Ising model on the lattice of coupled ladders, with J₁, J₁′, J₂, J₄ and J₅

The infinite lattice of coupled ladders has sites (0,0), (3,0), repeated with periods (0,3) and (7,0), with metric R² = x² + y². Each site has a spin σ = ±1, and H = Σ J σᵢσⱼ, counting each pair once, with couplings labelled by symmetry class.

class | R² | example | pairs per site
1 | 9 | (0,0) to (0,3) | 1
1′ | 9 | (0,0) to (3,0) | 1/2
2 | 16 | (−4,0) to (0,0) | 1/2
4 | 25 | (−4,0) to (0,3) | 1
5 | 36 | (0,0) to (0,6) | 1

Bound the ground-state energy per site, E₀, for (J₁, J₁′, J₂, J₄, J₅) = (3, 2, 1, 1, 2), (4, −1, −3, 2, 4), (3, 1, −2, 1, 3) and (8, −3, 1, 1, 2).

With spatial averages C = ⟨σᵢσⱼ⟩, the energy per site is E = J₁C₁ + (1/2)J₁′C₁′ + (1/2)J₂C₂ + J₄C₄ + J₅C₅. An inequality that holds in every state of a small cluster can be averaged over all the cluster's symmetry images. That makes it a linear constraint on these moments in any configuration, periodic or not. Below, a, b, c, … are the values on a cluster's sites, in order, and brackets give the classes of their pairs. Each step adds a constraint that the last optimum violates, and minimizes E again. The steps were picked from a wider search, with the final certificate known.

For (3, 2, 1, 1, 2), E = 3C₁ + C₁′ + (1/2)C₂ + C₄ + 2C₅. Term by term, E ≥ −15/2 at the moments (C₁, C₁′, C₂, C₄, C₅) = (−1, −1, −1, −1, −1).
On the straight row a (0,−3), b (0,0), c (0,3) [ab, bc in class 1; ac in 5], ⟨(a+b+c)²⟩ = 3 + 4C₁ + 2C₅ ≥ 1, as the sum is odd, so L₁ = 1 + 2C₁ + C₅ ≥ 0. It was −2 at the last optimum; now linear programming gives E ≥ −9/2 at (0, −1, −1, −1, −1).
On the triangle a (0,−3), b (−4,0), c (0,3) [ab, bc in 4; ac in 5], (a+b+c)² ≥ 1 gives L₂ = 1 + 2C₄ + C₅ ≥ 0. It was −2; now E ≥ −7/2 at (−1, −1, −1, −1, 1).
The certificate is E + 7/2 = (3/2)L₁ + (1/2)L₂ + (1 + C₁′) + (1/2)(1 + C₂), in which no term is negative. From above, a search of periodic cells suggests σ = −1 only where 4x + 7y ≡ 0, 5, 7, 26 mod 28 (8-site cell). Per cell 4 of 8, 4 of 4, 4 of 4, 4 of 8 and 8 of 8 pairs are antiparallel, and the moments are (0, −1, −1, 0, −1), so E₀ = −7/2.
Relative to the ordering energy (a uniformly random configuration’s energy minus this one’s), 7/2, the gap went 114%, 29%, 0, and dropping one constraint reopens it to 86% (L₁) or 29% (L₂). The simpler choice of σ = −1 only where x + y ≡ 0 mod 2 (4-site cell) has moments (−1, −1, 1, −1, 1), so the certificate's nonzero term is 1 + C₂ = 2, and it lies (1/2)·2 = 1 above the lower bound.

For (4, −1, −3, 2, 4), E = 4C₁ − (1/2)C₁′ − (3/2)C₂ + 2C₄ + 4C₅. With L₁ and L₂, E ≥ −6 at (0, 1, 1, 0, −1).
The certificate is E + 6 = 2L₁ + L₂ + (1/2)(1 − C₁′) + (3/2)(1 − C₂) + (1 + C₅). Take σ = −1 only where y ≡ 0, 1 mod 4 (8-site cell). Per cell 4 of 8, 0 of 4, 0 of 4, 4 of 8 and 8 of 8 pairs are antiparallel, which matches the optimum, so E₀ = −6.
Relative to the ordering energy, 6, dropping one constraint reopens the gap to 67% (L₁) or 33% (L₂). For general couplings the multipliers are J₁/2 on L₁, J₄/2 on L₂, −J₁′/2 on (1 − C₁′), −J₂/2 on (1 − C₂) and (2J₅ − J₁ − J₄)/2 on (1 + C₅). Varying J₄ alone, the proof holds for 0 ≤ J₄ ≤ 4. Above 4 the structure is beaten by σ = −1 only where y ≡ 0 mod 2 (4-site cell), with moments (−1, 1, 1, −1, 1).

For (3, 1, −2, 1, 3), E = 3C₁ + (1/2)C₁′ − C₂ + C₄ + 3C₅. With L₁ and L₂, E ≥ −9/2 at (0, −1, 1, 0, −1).
The certificate is E + 9/2 = (3/2)L₁ + (1/2)L₂ + (1/2)(1 + C₁′) + (1 − C₂) + (1 + C₅). Take σ = −1 only where 2x + y ≡ 0, 1 mod 4 (8-site cell). Per cell 4 of 8, 4 of 4, 0 of 4, 4 of 8 and 8 of 8 pairs are antiparallel, which matches the optimum, so E₀ = −9/2.
Relative to the ordering energy, 9/2, dropping one constraint reopens the gap to 67% (L₁) or 22% (L₂). As C₄ = (1/2)L₂ − (1/2)(1 + C₅), any configuration within ε of E₀ has −(1/2)ε ≤ C₄ ≤ ε.

For (8, −3, 1, 1, 2), E = 8C₁ − (3/2)C₁′ + (1/2)C₂ + C₄ + 2C₅. With L₁ and L₂, E ≥ −9 at (−1, 1, −1, −1, 1).
On (−4,0), (0,0), (0,3) [bc in 1; ab in 2; ac in 4], (a+b+c)² ≥ 1 gives L₃ = 1 + C₁ + C₂ + C₄ ≥ 0. It was −2; now E ≥ −8 at (−1, 1, 1, −1, 1).
The certificate is E + 8 = 2L₁ + (1/2)L₃ + (7/2)(1 + C₁) + (3/2)(1 − C₁′) + (1/2)(1 + C₄). Take σ = −1 only where y ≡ 0 mod 2 (4-site cell). Per cell 4 of 4, 0 of 2, 0 of 2, 4 of 4 and 0 of 4 pairs are antiparallel, which matches the optimum, so E₀ = −8.
Relative to the ordering energy, 8, the gap went 13%, 0, and dropping one constraint reopens it to 44% (L₁) or 13% (L₃). For general couplings the multipliers are J₅ on L₁, J₂/2 on L₃, (2J₁ − J₂ − 4J₅)/2 on (1 + C₁), −J₁′/2 on (1 − C₁′) and (2J₄ − J₂)/2 on (1 + C₄). Varying J₁′ alone, the proof holds for J₁′ ≤ 0. Above 0 the structure is beaten by σ = −1 only where x + y ≡ 0 mod 2 (4-site cell), with moments (−1, −1, 1, −1, 1).

The searches whose results were kept took 0.5 s.